Conserved strings in an Ising model with transverse fields on some sites on a graph of five sites and five bonds

Each site has a spin ½ with Pauli matrices X, Y, Z, and a string is a product of these. Find the lowest eigenvalue E₀, and the next, of
  (a) H = −Z₁Z₂ − Z₂Z₃ − 2Z₂Z₄ − 2Z₂Z₅ − 4Z₄Z₅ − 3X₃
  (b) H = −Z₁Z₂ − Z₂Z₃ − Z₂Z₄ − Z₂Z₅ − Z₄Z₅ − 2X₃
  (c) H = Z₁Z₂ + Z₂Z₃ + Z₂Z₄ + Z₂Z₅ + Z₄Z₅ − X₁ − X₄

Lower bounds are rounded down. Percentages come from the rounded numbers as printed.

(a) A sum Σ aP of mutually anticommuting strings squares to Σ a², so it is at least −√(Σ a²). Splitting the terms into such groups,
  −3X₃ − Z₂Z₃ ≥ −√(9 + 1) = −√10
  −Z₁Z₂ − 2Z₂Z₄ − 2Z₂Z₅ − 4Z₄Z₅ ≥ −9 (term by term)
and E₀ ≥ −9 − √10 ≥ −12.1623.

The independent strings q₁ = Z₁Z₂, q₂ = Z₂Z₄ and q₃ = Z₂Z₅ commute with each other and with every term, so each can be set to ±1. Since Z₁Z₂ = q₁, Z₂Z₄ = q₂, Z₂Z₅ = q₃, Z₄Z₅ = q₂q₃,
  H = −q₁ − 2q₂ − 2q₃ − 4q₂q₃ − Z₂Z₃ − 3X₃.
Here Z₂Z₃ and X₃ anticommute. In a sector their sum is traceless, and gives a square root with either sign.

Each row is a sector. Its lowest level is the constant, if any, minus the length of each vector of coefficients.
q₁ q₂ q₃ | constant | coefficients of Z₂Z₃, X₃ | lowest level
+ + + | −9 | (−1, −3) | −9 − √10 ≈ −12.162
+ + − | 3 | (−1, −3) | 3 − √10 ≈ −0.162
+ − + | 3 | (−1, −3) | 3 − √10 ≈ −0.162
+ − − | −1 | (−1, −3) | −1 − √10 ≈ −4.162
− + + | −7 | (−1, −3) | −7 − √10 ≈ −10.162
− + − | 5 | (−1, −3) | 5 − √10 ≈ 1.838
− − + | 5 | (−1, −3) | 5 − √10 ≈ 1.838
− − − | 1 | (−1, −3) | 1 − √10 ≈ −2.162

Each choice of the q's and of the roots' signs holds two states. So E₀ = −9 − √10 ≈ −12.1623, with two states. The next level is −7 − √10, and the gap is 2. The first bound was already exact.

(b) Grouping the terms,
  −2X₃ − Z₂Z₃ ≥ −√(4 + 1) = −√5
  −Z₁Z₂ − Z₂Z₄ − Z₂Z₅ − Z₄Z₅ ≥ −4 (term by term)
and E₀ ≥ −4 − √5 ≥ −6.2361.

As before,
  H = −q₁ − q₂ − q₃ − q₂q₃ − Z₂Z₃ − 2X₃.

q₁ q₂ q₃ | constant | coefficients of Z₂Z₃, X₃ | lowest level
+ + + | −4 | (−1, −2) | −4 − √5 ≈ −6.236
+ + − | 0 | (−1, −2) | −√5 ≈ −2.236
+ − + | 0 | (−1, −2) | −√5 ≈ −2.236
+ − − | 0 | (−1, −2) | −√5 ≈ −2.236
− + + | −2 | (−1, −2) | −2 − √5 ≈ −4.236
− + − | 2 | (−1, −2) | 2 − √5 ≈ −0.236
− − + | 2 | (−1, −2) | 2 − √5 ≈ −0.236
− − − | 2 | (−1, −2) | 2 − √5 ≈ −0.236

Each choice of the q's and of the roots' signs holds two states. So E₀ = −4 − √5 ≈ −6.2361, with two states. The next level is −2 − √5, and the gap is 2. The first bound was already exact.

(c) Grouping the terms,
  −X₁ + Z₁Z₂ ≥ −√(1 + 1) = −√2
  −X₄ + Z₂Z₄ ≥ −√(1 + 1) = −√2
  Z₂Z₃ + Z₂Z₅ + Z₄Z₅ ≥ −3 (term by term)
and E₀ ≥ −3 − 2√2 ≥ −5.8285.

The independent strings q₁ = Z₂Z₃ and q₂ = Z₂Z₅ commute with each other and with every term, so each can be set to ±1. Since Z₄Z₅ = q₂·Z₂Z₄, Z₂Z₃ = q₁, Z₂Z₅ = q₂,
  H = q₁ + q₂ + Z₁Z₂ − X₁ + (1 + q₂)Z₂Z₄ − X₄.
Here Z₁Z₂ and X₁ anticommute, and Z₂Z₄ and X₄ anticommute, while the two groups commute. In a sector both groups and their product are traceless, so each gives a square root with either sign.

q₁ q₂ | constant | coefficients of Z₁Z₂, X₁ | coefficients of Z₂Z₄, X₄ | lowest level
+ + | 2 | (1, −1) | (2, −1) | 2 − √2 − √5 ≈ −1.650
+ − | 0 | (1, −1) | (0, −1) | −1 − √2 ≈ −2.414
− + | 0 | (1, −1) | (2, −1) | −√2 − √5 ≈ −3.650
− − | −2 | (1, −1) | (0, −1) | −3 − √2 ≈ −4.414

Each choice of the q's and of the roots' signs holds two states. So E₀ = −3 − √2 ≈ −4.4142, with two states. The next level is −√2 − √5, and the gap is 3 − √5 ≈ 0.7639. The first bound was 32% too low.